Weighted clusters for the spin-1/2 Heisenberg model in a field on the triangle-decorated simple cubic lattice, J = (1, 1), h = 1.5

Spins 1/2 sit on the infinite simple cubic lattice with an extra site joined to both ends of every bond. Its 3D cell has four sites (A, B1 to B3), and A(1,0,0) is A shifted by (1,0,0) cells. Each cell's nine bonds form two symmetry classes:
class 1, J₁ = 1: A–A(1,0,0), A–A(0,1,0), A–A(0,0,1) (original bonds, making a connected net)
class 2, J₂ = 1: A–B1, A–B1(0,1,0), A–B2, A–B2(0,0,1), A–B3, A–B3(−1,0,0) (making a connected net)
H = Σ J Sᵢ·Sⱼ − h Σ Sᶻᵢ counts each bond once, with h = 1.5 and ħ = 1. Bound the ground-state energy per site, e.

Bounds are rounded outwards (lower ones down, upper ones up), and the levels in the term-by-term sum down. Gaps and percentages come from the printed numbers.

Let c₁, c₂ be the means of ⟨S·S⟩ over each class and m(A), m(B) those of ⟨Sᶻ⟩ over each letter's sites. Then e = 0.75 c₁ + 1.5 c₂ − 0.375 m(A) − 1.125 m(B). Let each bond take the field 0.125 |J| from an A site and 0.75 |J| from a B site. One bond splits by its total Sᶻ, with levels −0.75, 0.25, 0.125, 0.375 in class 1; −0.25 ± √(0.5² + 0.3125²), −0.1875, 0.6875 in class 2. Term by term, e ≥ −(3/4) × 0.75 − (3/2) × 0.8397 > −1.8221.

Any state bounds e from above. These repeat a unit along the given cell vectors, perhaps with commuting or disjoint gates on top, so that interval arithmetic can evaluate them on the infinite lattice.
optimized unit | repeated by | e ≤
eight unentangled spins | (1,1,0) (1,0,1) (0,1,1) | −0.7734
eight spins with 18 commuting gates exp(−iθSᶻSᶻ), one a bond, in local axes | (1,1,0) (1,0,1) (0,1,1) | −0.8302
one 16-site cluster | (1,0,1) (1,0,−1) (0,2,0) | −0.8077
one 16-site cluster joined by three 4-site gates | (1,0,1) (1,0,−1) (0,2,0) | −0.8247

For Anderson's cluster bound, spread one cell's total couplings, 3 for c₁, 6 for c₂, −1.5 for m(A) and −4.5 for m(B), over the matching terms in a cluster, to make an operator W. Averaged over its symmetry copies, ⟨W⟩ = 4e in the ground state, so e ≥ λ/4 for its lowest eigenvalue λ. The weights can be tuned, and other terms added with weights that cancel over equivalent places, since neither changes that average. These are six of 50 clusters tried with tuned weights, each the best trade-off of bound and simplicity in its size range, except V, picked as a weaker contrast:
I, a triangle with two of its 20 neighbours: A, B1, A(0,−1,0), B3(−1,−1,0), A(−1,−1,0)
II, a class-2 bond with five of its eleven neighbours: A, B1, A(0,−1,0), B3(−1,0,0), A(−1,0,0), B3, A(1,0,0)
III, A with eight of its twelve neighbours: A, B1, B2, B1(0,1,0), B2(0,0,1), A(0,1,0), A(0,−1,0), A(0,0,1), A(0,0,−1)
IV, a class-2 bond with ten of its eleven neighbours: A, B1, A(0,−1,0), A(0,1,0), B2, B3, B2(0,0,1), B3(−1,0,0), A(1,0,0), A(−1,0,0), A(0,0,1), A(0,0,−1)
V, a class-1 bond with ten of its 21 neighbours: A, A(1,0,0), B3(1,0,0), B3(−1,0,0), A(0,1,0), A(0,−1,0), A(0,0,1), A(0,0,−1), A(1,1,0), A(1,−1,0), A(1,0,1), A(1,0,−1)
VI, A with its twelve neighbours: A, B1, B2, B3, B1(0,1,0), B2(0,0,1), B3(−1,0,0), A(1,0,0), A(−1,0,0), A(0,1,0), A(0,−1,0), A(0,0,1), A(0,0,−1)

The table has certified lower bounds on e, with the number of free weights in brackets. The gap is from a row's best bound to the best trial state's energy, relative to that energy's magnitude, 0.8302.
cluster | sites | bonds by class | equal weights | tuned weights | added pair terms | added three-site terms | gap | seconds
I | 5 | 2+4 | −0.9959 | −0.9884 (2) | −0.9880 (4) | −0.9880 (5) | 19% | 0.2
II | 7 | 3+6 | −0.9547 | −0.9345 (7) | −0.9345 (17) | −0.9345 (36) | 13% | 0.7
III | 9 | 4+8 | −0.9475 | −0.9053 (2) | −0.9048 (4) | −0.9048 (5) | 9.0% | 1
IV | 12 | 6+10 | −0.9462 | −0.8780 (9) | −0.8758 (35) | −0.8748 (162) | 5.4% | 18
V | 12 | 13+2 | −1.4676 | −1.2210 (3) | −1.2141 (9) | −1.2133 (25) | 46% | 9
VI | 13 | 6+12 | −0.9421 | −0.8729 (2) | −0.8714 (4) | not run | 5.0% | 3
On VI, tuned weights close 62% of the gap from −0.9421 and added pair terms 1.3%. The 9 sites of III beat the 12 of V by 0.3085.

Number the sites of IV from 1 to 12. Each row's terms share its weight evenly.
for | terms | equal weight | mean in a ground state of that W | tuned weight
c₁ | 1–3 | 0.5 | −0.296 | 0.532
c₁ | 1–4 | 0.5 | −0.295 | 0.34
c₁ | 1–9, 1–10, 1–11, 1–12 | 2 | −0.296 | 2.128
c₂ | 1–2 | 0.6 | −0.295 | 0.749
c₂ | 1–5, 1–6, 1–7, 1–8 | 2.4 | −0.295 | 2.997
c₂ | 2–3 | 0.6 | 0.250 | 0.452
c₂ | 5–12, 6–9, 7–11, 8–10 | 2.4 | 0.250 | 1.802
m(A) | 1 | −3/14 | −0.430 | −0.971
m(A) | 3 | −3/14 | 0.493 | −0.116
m(A) | 4 | −3/14 | 0.493 | 0.046
m(A) | 9, 10, 11, 12 | −6/7 | 0.493 | −0.459
m(B) | 2 | −0.9 | 0.494 | −0.9
m(B) | 5, 6, 7, 8 | −3.6 | 0.494 | −3.6
Equal weights let c₂ be −0.295 on 1–5 but 0.250 on the equivalent 5–12. Tuning gives these two terms the weights 0.75 and 0.45, and both means become −0.114 in a mixture of the tuned W's lowest states. For total Sᶻ = 3, 4, 5, 6, W's lowest levels are −3.5093, −3.5107, −3.5124, −0.7500, and no other sector goes below the least of them. With these rounded weights, interval Cholesky factorization proves W ≥ −3.5125, so e ≥ −0.8782. The table's −0.8780 comes from a separate certificate, with the weights tuned to seven decimals.

That optimum still tells apart operators that the lattice makes equivalent. Added terms equalize the set below, the best of up to four tried, using three of the 26 further free weights.
added terms | mean beforehand | weight
SˣSˣ + SʸSʸ on 1–2 | −0.068 | 0.427
SˣSˣ + SʸSʸ on 1–5, 1–6, 1–7, 1–8 | −0.068 | 1.709
SˣSˣ + SʸSʸ on 2–3 | −0.074 | −0.427
SˣSˣ + SʸSʸ on 5–12, 6–9, 7–11, 8–10 | −0.074 | −1.709
The 13 earlier weights are now 0.525, 0.377, 2.098, 0.358, 1.43, 0.842, 3.37, −0.023, −0.311, 0.078, −1.244, −0.9, −3.6. With this rounding, W ≥ −3.5056, so e ≥ −0.8764, a gain of 0.0018. The table's −0.8758 comes from a separate certificate, with all 35 free weights tuned to seven decimals.

The best lower bound is the table's entry for VI with added pair terms, whose certificate isn't printed. So −0.8714 ≤ e ≤ −0.8302, which is 0.0568 to 0.0980 below the unentangled state's −0.7734.
uncertified mean | optimum of cluster VI | best trial state | difference × coefficient in e
c₁ | −0.2639 | −0.2238 | 0.0301
c₂ | −0.1145 | −0.1070 | 0.0113
m(A) | −0.1037 | −0.1354 | 0.0119
m(B) | 0.4805 | 0.4913 | −0.0122
The last column adds up to 0.0411, which differs from cluster VI's gap of 0.0412 owing to rounding.

Retuning cluster IV, without added terms, at other values of h gives these bounds, beside its uncertified means:
h | e ≥ | c₁ | c₂ | m(A) | m(B)
0 | −0.4502 | −0.03 | −0.28 | 0.00 | 0.00
0.5 | −0.5736 | −0.11 | −0.24 | −0.21 | 0.43
1 | −0.7178 | −0.19 | −0.18 | −0.18 | 0.46
2 | −1.0505 | −0.30 | −0.08 | −0.03 | 0.48
2.5 | −1.2289 | −0.31 | −0.06 | −0.01 | 0.48
3.5 | −1.5960 | −0.32 | −0.04 | 0.02 | 0.49
Used as a trial state at another h, the original ground state has energy e + (−0.25 m(A) − 0.75 m(B))(h − 1.5), which can't be below that row's bound. Since e ≤ −0.8302, h = 3.5 gives 0.25 m(A) + 0.75 m(B) ≤ (−1.5960 + 0.8302)/(−2) ≤ 0.383 and h = 0.5 gives 0.25 m(A) + 0.75 m(B) ≥ (−0.5736 + 0.8302)/1 ≥ 0.256.